A one-dimensional cluster A₂BC with contact forces

The real line holds two bosons A of mass 2, one particle B of mass 9 and one particle C of mass 9. H = Σpᵢ²/2mᵢ + Σgᵢⱼδ(xᵢ − xⱼ) over six pairs (ħ = 1), where g(AA) = 2, g(AB) = −4, g(AC) = −1 and g(BC) = −2. Is A₂BC stable, and where is the bottom E of its spectrum?

Decimal bounds, including those on the margin of stability, are rounded outwards (lower ones down, upper ones up). Percentages come from the printed bounds.

A pair of reduced mass μ has the cusp exp(−κ|x|), with κ = −μg: κ(AA) = −2 × 1 = −2, κ(AB) = 4 × 18/11 = 72/11, κ(AC) = 1 × 18/11 = 18/11 and κ(BC) = 2 × 9/2 = 9. So AB is bound at −½ × 72/11 × 4 = −144/11, AC is bound at −½ × 18/11 × 1 = −9/11 and BC is bound at −½ × 9 × 2 = −9.

Hall–Post: the internal kinetic energy is the sum of the pairs' relative ones with weights (mᵢ + mⱼ)/22, and each weight divides that pair's energy. Dropping the AA repulsion leaves E ≥ −2 × (144/11)/(1/2) − 2 × (9/11)/(1/2) − 9/(9/11) = −733/11 ≥ −66.6364.

Barta: E is at least the least Hψ/ψ of any positive ψ. The product ψ of the six cusps cancels every δ, and decays in each gap at the rate a = Σκ of the pairs spanning it. With vᵢ = −∂ᵢ ln ψ/mᵢ, the six orderings up to reflection have
ordering | a | v | Hψ/ψ = −Σ½mv² | probability, rounded to sum to 1
AABC | 68/11, 180/11, 135/11 | −34/11, −56/11, 5/11, 15/11 | −1156/121 − 3136/121 − 225/242 − 2025/242 = −5417/121 | 0.1763
AACB | 68/11, 180/11, 243/11 | −34/11, −56/11, −7/11, 27/11 | −1156/121 − 3136/121 − 441/242 − 6561/242 = −7793/121 | 0.0979
ABAC | 68/11, 167/11, 135/11 | −34/11, −1, 16/11, 15/11 | −1156/121 − 9/2 − 256/121 − 2025/242 = −2969/121 | 0.1900
ABCA | 68/11, 167/11, 68/11 | −34/11, −1, 1, 34/11 | −1156/121 − 9/2 − 9/2 − 1156/121 = −3401/121 | 0.3771
ACAB | 68/11, 167/11, 243/11 | −34/11, −1, −38/11, 27/11 | −1156/121 − 9/2 − 1444/121 − 6561/242 = −6425/121 | 0.1055
BAAC | 243/11, 167/11, 135/11 | −27/11, 38/11, 16/11, 15/11 | −6561/242 − 1444/121 − 256/121 − 2025/242 = −5993/121 | 0.0532
The least value, in AACB, proves E ≥ −7793/121 ≥ −64.4050. The probabilities go as 1/Πa, and averaging with their unrounded values gives E ≤ −37.6964.

The v need not be a gradient. Squaring ∂ᵢ + mᵢvᵢ proves E ≥ −max Σ½mv² whenever the separation speeds of two neighbours, before and after their exchange, add up to at least −2g: −4 for AA, 8 for AB, 2 for AC and 4 for BC. The optimum rounds to this, with v reversed and negated in mirror images.
ordering | v | Σ½mv²
AABC | −2.64, −4.64, 0.05, 1.56 | 39.46165
AACB | −2.09, −4.09, −0.56, 1.93 | 39.26945
ABAC | −4.03, −1.21, 2.1, 1.64 | 39.34255
ABCA | −4.21, −0.92, 1.08, 3.54 | 39.3133
ACAB | −2.68, −1.01, −2.54, 2.17 | 39.4145
BAAC | −2.2, 2.98, 0.98, 1.31 | 39.34325
In ABCA, for instance, AB has 3.29 + 4.71 = 8 with BACA, BC has 2 + 2 = 4 with ACBA and CA has 2.46 − 0.46 = 2 with ABAC. Hence E ≥ −39.46165.

For an upper bound, let the rate in a gap depend freely on the two groups that it separates: a = 6.8 for A–ABC, 20.8 for B–A₂C, 13.2 for C–A₂B, 15.5 for A₂–BC and 16.2 for AB–AC.
ordering | probability | v | Σ½mv² | contacts Σga
AABC | 0.1863 | −3.4, −4.35, 23/90, 22/15 | 40.46 | 13.6 − 62 − 26.4 = −74.8
AACB | 0.1182 | −3.4, −4.35, −53/90, 104/45 | 56.08 | 13.6 − 15.5 − 41.6 = −43.5
ABAC | 0.1782 | −3.4, −47/45, 1.5, 22/15 | 28.40 | −27.2 − 64.8 − 13.2 = −105.2
ABCA | 0.3459 | −3.4, −47/45, 47/45, 3.4 | 32.94 | −27.2 − 32.4 − 6.8 = −66.4
ACAB | 0.1131 | −3.4, −47/45, −2.3, 104/45 | 45.79 | −6.8 − 16.2 − 83.2 = −106.2
BAAC | 0.0583 | −104/45, 2.3, 1.5, 22/15 | 41.26 | −83.2 + 32.4 − 13.2 = −64
The unrounded entries give E ≤ −38.3305, and sums of 3, 8 and 24 such functions, with identical particles told apart and then symmetrized, give −38.6143, −38.6953 and −38.7393 (0.77 s).

Against E ≤ −38.7393, relative gaps are 72% for Hall–Post, 66% for Barta and 1.6% for the unrounded v, whose bound is −39.3547 (10 ms). Dropping the AA repulsion lowers that to −45.733. Uncertified, the optimum's multipliers (and the trial state) give probability 0.309 (0.330) to ABCA, 0.193 (0.188) to AABC and 0.148 (0.167) to ABAC, the trial state's three likeliest orderings, while ⟨δ⟩ is 2.50 (2.84) for AA, 6.61 (6.52) for AB, 4.83 (4.92) for AC and 10.60 (10.52) for BC.

The same bound on the fragments gives thresholds of at least −27.1668 for A + ABC, at least −21.3178 for C + A₂B, −153/11 for AB + AC, −9 for A₂ + BC and at least −1.2174 for B + A₂C. So A₂BC is stable, by at least 11.5725, or about 30% of |E|.